Casimir inequalities for a spin-½ Heisenberg strip with five sites, one square and one pentagon per cell

Each cell n ∈ ℤ has spins aₙ, bₙ, cₙ, dₙ and fₙ of length ½ (ħ = 1), and

H = Σₙ [aₙ·bₙ + dₙ·aₙ₊₁ + aₙ·cₙ + cₙ·aₙ₊₁ + bₙ·dₙ + cₙ·fₙ + fₙ·cₙ₊₁].

Bound the ground-state energy per cell, e, in exact rationals by adding angular momenta.

Bounds and percentage ranges are rounded outwards (lower ends down, upper ends up), but a fraction's decimal after ≈ is rounded to the nearest. The gap and percentages come from the printed bounds.

Averaged over n, let x = ⟨aₙ·bₙ + dₙ·aₙ₊₁⟩/2, y = ⟨aₙ·cₙ + cₙ·aₙ₊₁⟩/2, z = ⟨bₙ·dₙ⟩ and u = ⟨cₙ·fₙ + fₙ·cₙ₊₁⟩/2, so that e = 2x + 2y + z + 2u. A block here is two groups of spins, with one coupling inside each and one between them. The pairs in a group of total length A add up to [A(A + 1) − Σs(s + 1)]/2, and groups of lengths A ≥ B have a scalar product in [−B(A + 1), AB]. A block's lowest level, averaged over its images under the lattice's symmetries, is a linear inequality on the means, and a linear program combines these.

Single bonds give x ≥ −3/4, y ≥ −3/4, z ≥ −3/4 and u ≥ −3/4, so e ≥ −3/2 − 3/2 − 3/4 − 3/2 = −21/4 = −5.25.

Blocks of three spins:
- a₂·(d₁ + b₂) ≥ −½×(1 + 1), so x ≥ −1/2 (the last optimum had −3/4).
- b₁·(a₁ + d₁) ≥ −½×(1 + 1), so x + z ≥ −1 (was −3/2).
- c₁·(a₁ + a₂) ≥ −½×(1 + 1), so y ≥ −1/2 (was −3/4).
- f₁·(c₁ + c₂) ≥ −½×(1 + 1), so u ≥ −1/2 (was −3/4).
Then e = x + (x + z) + 2y + 2u ≥ −1/2 − 1 − 1 − 1 = −7/2 = −3.5. An optimal point is x = −1/2, y = −1/2, z = −1/2, u = −1/2.

Blocks of four spins:
- a₂·(c₁ + d₁ + b₂) ≥ −½×(3/2 + 1), so 2x + y ≥ −5/4 (was −3/2).
- a₂·(c₁ + d₁ + c₂) ≥ −½×(3/2 + 1), so x + 2y ≥ −5/4 (was −3/2).
- c₂·(f₁ + a₂ + f₂) ≥ −½×(3/2 + 1), so y + 2u ≥ −5/4 (was −3/2).
Then e = (1/3)(2x + y) + (1/3)(x + 2y) + (x + z) + (y + 2u) ≥ −5/12 − 5/12 − 1 − 5/4 = −37/12 ≈ −3.0833. An optimal point is x = −5/12, y = −5/12, z = −7/12, u = −5/12.

Blocks of five spins:
- c₂·(f₁ + a₂ + f₂ + a₃) ≥ −½×(2 + 1), so y + u ≥ −3/4 (was −5/6).
Then e = (1/2)(2x + y) + (x + z) + (y + u) + (1/2)(y + 2u) ≥ −5/8 − 1 − 3/4 − 5/8 = −3. An optimal point is x = −1/2, y = −1/4, z = −1/2, u = −1/2. Such blocks of six gain nothing in x, y, z and u alone.

All two-group blocks of up to six among seven consecutive spins (ordered a₁, b₁, c₁, d₁, f₁, a₂, …), with 19 unknowns, give e ≥ −2.7620 from 17 inequalities, a separate certificate that is not printed.

From above, take products of blocks in which two groups at full length are coupled to their least total spin. The projection theorem gives the moments, and a bond between blocks has their product. Periods of 1 and 2 cells were searched.
- Single spins, repeated every cell: point a₁, d₁, f₁ up and b₁, c₁ down. Then x = (−1/4 + 1/4)/2 = 0, y = −1/4, z = −1/4 and u = −1/4, so e ≤ −5/4 = −1.25.
- Pairs, repeated every two cells: couple a₁ with b₁ to a singlet, so that ⟨a₁·b₁⟩ = −3/4; likewise c₁ with f₁; likewise d₁ with a₂; likewise b₂ with d₂; likewise c₂ with f₂. Then x = (−2×3/4 + 2×0)/4 = −3/8, y = 0, z = (0 − 3/4)/2 = −3/8 and u = (−2×3/4 + 2×0)/4 = −3/8, so e ≤ −15/8 = −1.875.
- Up to five spins, repeated every two cells: couple b₁ with d₁ to a singlet, so that ⟨b₁·d₁⟩ = −3/4; likewise b₂ with d₂; couple f₁ + a₂ + f₂ + a₃ (spin 2) with c₂ to total spin 3/2, pointing up, so that, for example, ⟨f₁·c₂⟩ = −3/8, ⟨fᶻ₁⟩ = 9/20 and ⟨cᶻ₂⟩ = −3/10; point c₁ down. Then x = 0, y = (−2×9/40 − 2×3/8)/4 = −3/10, z = −3/4 and u = (−2×9/40 − 2×3/8)/4 = −3/10, so e ≤ −39/20 = −1.95.

Numerically, weighted clusters of 13 spins certify e ≥ −2.490 (0.5 s for the best cluster tried), and a matrix-product state of bond dimension 32 certifies e ≤ −2.404 (2 s). The gap between the rational bounds −2.7620 (from all two-group blocks) and −39/20 is 0.812, about 34% of |e| ≈ 2.404. By the numerical bounds, the rational lower bound's own error is 33 to 45% of that gap.

The matrix-product state has x = −0.3665, y = −0.2055, z = −0.4467 and u = −0.4068 (uncertified). Its excess over −3 is the sum of each inequality's slack times its multiplier:

inequality | slack | multiplier | product
2x + y ≥ −5/4 | 0.3115 | 1/2 | 0.1558
x + z ≥ −1 | 0.1868 | 1 | 0.1868
y + u ≥ −3/4 | 0.1377 | 1 | 0.1377
y + 2u ≥ −5/4 | 0.2309 | 1/2 | 0.1155

These products, from the rounded means, add up to 0.5958.

With coupling J on the u bonds, e = 2x + 2y + z + 2Ju. Keep to coupled pairs. Other blocks then matter too:
- a₂·(c₁ + d₁ + b₂ + c₂) ≥ −½×(2 + 1), so x + y ≥ −3/4.

J | optimal x, y, z, u | e ≥
0 to 1/2 | −1/4, −1/2, −3/4, −1/4 | −9/4 − (1/2)J
1/2 to 4 | −1/2, −1/4, −1/2, −1/2 | −2 − J